The order of the levels of the isochrone potential

In the continuum in three dimensions, H = −½∇² + V(r) (ħ = 1, unit mass), with V(r) = −4/(1 + √(1 + r²)). A level's label starts with its number of radial nodes plus one. In what order do the lowest levels come, and how short a proof does each step have?

Bounds are rounded outwards (lower ones down, upper ones up), and each staircase's heights away from the curve that it bounds, sometimes with an extra margin. Gaps between levels come from the printed numbers.

At a fixed energy ε, w = √r times the radial function obeys w″ = Qw in the variable ln r, with Q = (ℓ + ½)² + 2r²(V − ε). By Sturm's theorem its zeros count the sector's levels below ε, and raising Q can only remove zeros. So a staircase above Q can prove that one level is below ε, and a staircase below Q that the next is above. The table lists consecutive levels from a validated integration, with the running number of states, not counting spin. It then gives the gap to the next level, between the middles of their intervals and relative to the lower one's binding energy, a separating ε, and the fewest steps found for the two staircases, with at most 60 each and round radii.

level | E between | states | gap | ε | steps
1s | −1.062 and −1.061 | 1 | 34% | −0.81 | 5 + 3
1p | −0.7012 and −0.7011 | 4 | 19% | −0.63 | 9 + 13
2s | −0.5687 and −0.5686 | 5 | 17% | −0.5 | 13 + 9
1d | −0.4747 and −0.4746 | 10 | 12% | −0.45 | 14 + 15
2p | −0.4172 and −0.4171 | 13 | 15% | −0.39 | 21 + 20
3s | −0.3542 and −0.3541 | 14 | 6.2% | −0.339 | 53 + 22
1f | −0.3324 and −0.3323 | 21 | 7.7% | −0.32 | 16 + 24
2d | −0.3069 and −0.3068 | 26 | 9.9% | −0.29 | 21 + 34
3p | −0.2765 and −0.2764 | 29 | – | – | –

Three of these pairs of staircases are written out below. On a step of height ±k², let a be k times its length in ln r. Then y = w′/w becomes k(y + k tanh a)/(k + y tanh a) for +k², and k(y − k tan a)/(k + y tan a) for −k². A finite first step starts w at y = k, and the last step adds a zero if it's entered with y < −k. A wall is an infinitely high step, which starts w at zero or ends the count. Each row gives the radius where a step ends, its height (proved in interval arithmetic), a, the new y and the zeros so far. The proof itself uses unrounded a and y.

For 1p < −0.63, Q = 2.25 + 1.26r² − 8r²/(1 + √(1 + r²)), and a staircase above Q must give at least one zero:
r | height | a | y | zeros
0.98 | 2.26 | – | 1.503 | 0
1.4 | 0.26 | 0.1819 | 1.042 | 0
1.8 | −1.04 | 0.2563 | 0.6113 | 0
2.3 | −2.14 | 0.3586 | 0.05450 | 0
3.7 | −3.14 | 0.8425 | −1.868 | 0
4.5 | −1.11 | 0.2062 | −3.319 | 0
5.6 | 4.26 | 0.4514 | −7.651 | 0
8.5 | 32.82 | 2.391 | 6.439 | 1
∞ | wall | – | – | 1

For 2s > −0.63, Q = 0.25 + 1.26r² − 8r²/(1 + √(1 + r²)), and a staircase below Q must give at most one zero:
r | height | a | y | zeros
0.17 | 0.17 | – | 0.4123 | 0
0.33 | −0.04 | 0.1327 | 0.3024 | 0
0.48 | −0.34 | 0.2185 | 0.1551 | 0
0.62 | −0.68 | 0.2110 | −0.02073 | 0
0.79 | −1.16 | 0.2610 | −0.3100 | 0
0.98 | −1.75 | 0.2851 | −0.7491 | 0
1.2 | −2.44 | 0.3164 | −1.495 | 0
1.55 | −3.48 | 0.4774 | −4.203 | 0
4.2 | −5.71 | 2.382 | −0.7242 | 1
4.9 | −4.07 | 0.3110 | −1.552 | 1
5.8 | −1.51 | 0.2072 | −2.464 | 1
7.1 | 3.55 | 0.3810 | −3.392 | 1
∞ | 14.4 | – | k ≈ 3.795 | 1

For 2s < −0.5, Q = 0.25 + r² − 8r²/(1 + √(1 + r²)), and a staircase above Q must give at least two zeros:
r | height | a | y | zeros
0.37 | 0.26 | – | 0.5099 | 0
0.58 | −0.14 | 0.1682 | 0.3625 | 0
0.79 | −0.66 | 0.2510 | 0.1383 | 0
0.98 | −1.32 | 0.2476 | −0.1476 | 0
1.2 | −1.99 | 0.2857 | −0.5798 | 0
1.5 | −2.8 | 0.3734 | −1.429 | 0
2.95 | −3.92 | 1.339 | 4.768 | 1
4.8 | −7.93 | 1.371 | −0.9759 | 1
5.6 | −5.89 | 0.3741 | −2.290 | 1
6.5 | −2.11 | 0.2165 | −3.995 | 1
7.8 | 6.18 | 0.4532 | −9.252 | 1
11 | 40.89 | 2.198 | 7.320 | 2
∞ | wall | – | – | 2

For 1d > −0.5, Q = 6.25 + r² − 8r²/(1 + √(1 + r²)), and a staircase below Q must give no zeros:
r | height | a | y | zeros
1.45 | 2.26 | – | 1.503 | 0
1.95 | 0.52 | 0.2136 | 1.150 | 0
2.45 | −0.92 | 0.2189 | 0.7396 | 0
2.95 | −1.97 | 0.2607 | 0.3202 | 0
5.1 | −2.76 | 0.9095 | −1.454 | 0
5.9 | −1.32 | 0.1674 | −2.097 | 0
6.9 | 1.18 | 0.1701 | −2.837 | 0
8.4 | 6.08 | 0.4850 | −3.582 | 0
∞ | 17.13 | – | k ≈ 4.139 | 0

For 1d < −0.45, Q = 6.25 + 0.9r² − 8r²/(1 + √(1 + r²)), and a staircase above Q must give at least one zero:
r | height | a | y | zeros
1.3 | 6.26 | – | 2.502 | 0
1.8 | 2.66 | 0.5307 | 1.887 | 0
2.2 | 0.7 | 0.1679 | 1.474 | 0
2.55 | −0.72 | 0.1253 | 1.122 | 0
2.9 | −1.81 | 0.1730 | 0.7736 | 0
3.3 | −2.72 | 0.2131 | 0.3784 | 0
3.7 | −3.53 | 0.2150 | −0.03050 | 0
5 | −4.04 | 0.6052 | −1.436 | 0
5.7 | −2.8 | 0.2193 | −2.237 | 0
6.4 | −0.7 | 0.09691 | −3.132 | 0
7.3 | 3.27 | 0.2379 | −4.551 | 0
8.7 | 12.32 | 0.6158 | −9.080 | 0
12.5 | 54.56 | 2.677 | 8.099 | 1
∞ | wall | – | – | 1

For 2p > −0.45, Q = 2.25 + 0.9r² − 8r²/(1 + √(1 + r²)), and a staircase below Q must give at most one zero:
r | height | a | y | zeros
0.64 | 1.12 | – | 1.058 | 0
0.92 | 0.14 | 0.1358 | 0.8025 | 0
1.15 | −0.76 | 0.1945 | 0.5339 | 0
1.4 | −1.75 | 0.2602 | 0.1640 | 0
1.65 | −2.74 | 0.2720 | −0.2896 | 0
1.9 | −3.68 | 0.2706 | −0.8577 | 0
2.2 | −4.73 | 0.3188 | −1.812 | 0
2.65 | −6.09 | 0.4593 | −4.760 | 0
5.7 | −8.43 | 2.224 | −0.3067 | 1
6.4 | −6.81 | 0.3023 | −1.163 | 1
7.2 | −4.71 | 0.2556 | −2.012 | 1
8 | −1.25 | 0.1178 | −2.725 | 1
9.2 | 3.35 | 0.2558 | −3.613 | 1
12 | 12.39 | 0.9353 | −4.170 | 1
∞ | 43.51 | – | k ≈ 6.596 | 1